Onsager's bound for 12 line charges in a round harmonic trap

12 classical line charges (or point vortices) move in a plane: 10 of kind A (charge q = 1, stiffness s = 1) and 2 of kind B (charge q = 1, stiffness s = 6). A pair at distance r has the energy −qq′ ln r, and the trap gives each particle qsρ²/2, where ρ is its distance from the centre. A charge 4 of the same sign is fixed at the centre. Enclose the lowest energy E₀.

Bounds are rounded outwards (lower ones down, upper ones up). Percentage gaps come from the printed bounds.

Onsager's idea is to smear each charge over a disc of radius a. By Newton's theorem that can only lower the repulsions, and it adds the self-energy q²(1/8 − ½ ln a). The result is a charged fluid, whose energy is convex in its density, so it can't lie below the fluid's equilibrium.

The fluid. A layer that encloses the charge y balances at ρ² = y/s, and adds (y/2)(1 − ln(y/s)) per unit charge, whose integral is y²(3/8 − ¼ ln(y/s)). Stiffer kinds lie inside, with empty gaps between them.
kind | y | ρ | energy
B | 4 to 6 | 0.816 to 1 | 5.878
A | 6 to 16 | 2.449 to 4 | −78.820
The total is −72.942.

Smearing also raises a particle's trap energy by (1/4)qsa². The two costs are least at a² = q/s, when the disc has the fluid's density, and then total q²(3/8 − ½ ln a). The table uses the unrounded a.
kind | a | cost each | cost in all
A | 1 | 0.375 | 3.750
B | 0.4082 | 0.82294 | 1.646
Subtracting 5.396 gives E₀ ≥ −78.338.

The best of 300 numerical descents gives −78.338 ≤ E₀ ≤ −77.369. Its particles lie at these ρ:
kind | fluid | crystal | 2a | median distance to the nearest particle of any kind
A | 2.45–4.00 | 10 at 3.21–3.27 | 2.00 | 1.94
B | 0.82–1.00 | 2 at 0.87 | 0.82 | 1.74

Overlapping discs account for under 0.1% of the gap (uncertified, from unrounded values): 4 AA pairs within 2.00, the closest at 1.94. The rest is the smeared crystal's energy above the fluid's. Relative to Σq² = 12, the gap is 8.1%. Other shapes, each at its best size, do no better:
smearing | lower bound | gap
hollow rings | −78.92 | 13%
Gaussian clouds | −78.57 | 10%
discs of one radius, 0.739 | −79.27 | 16%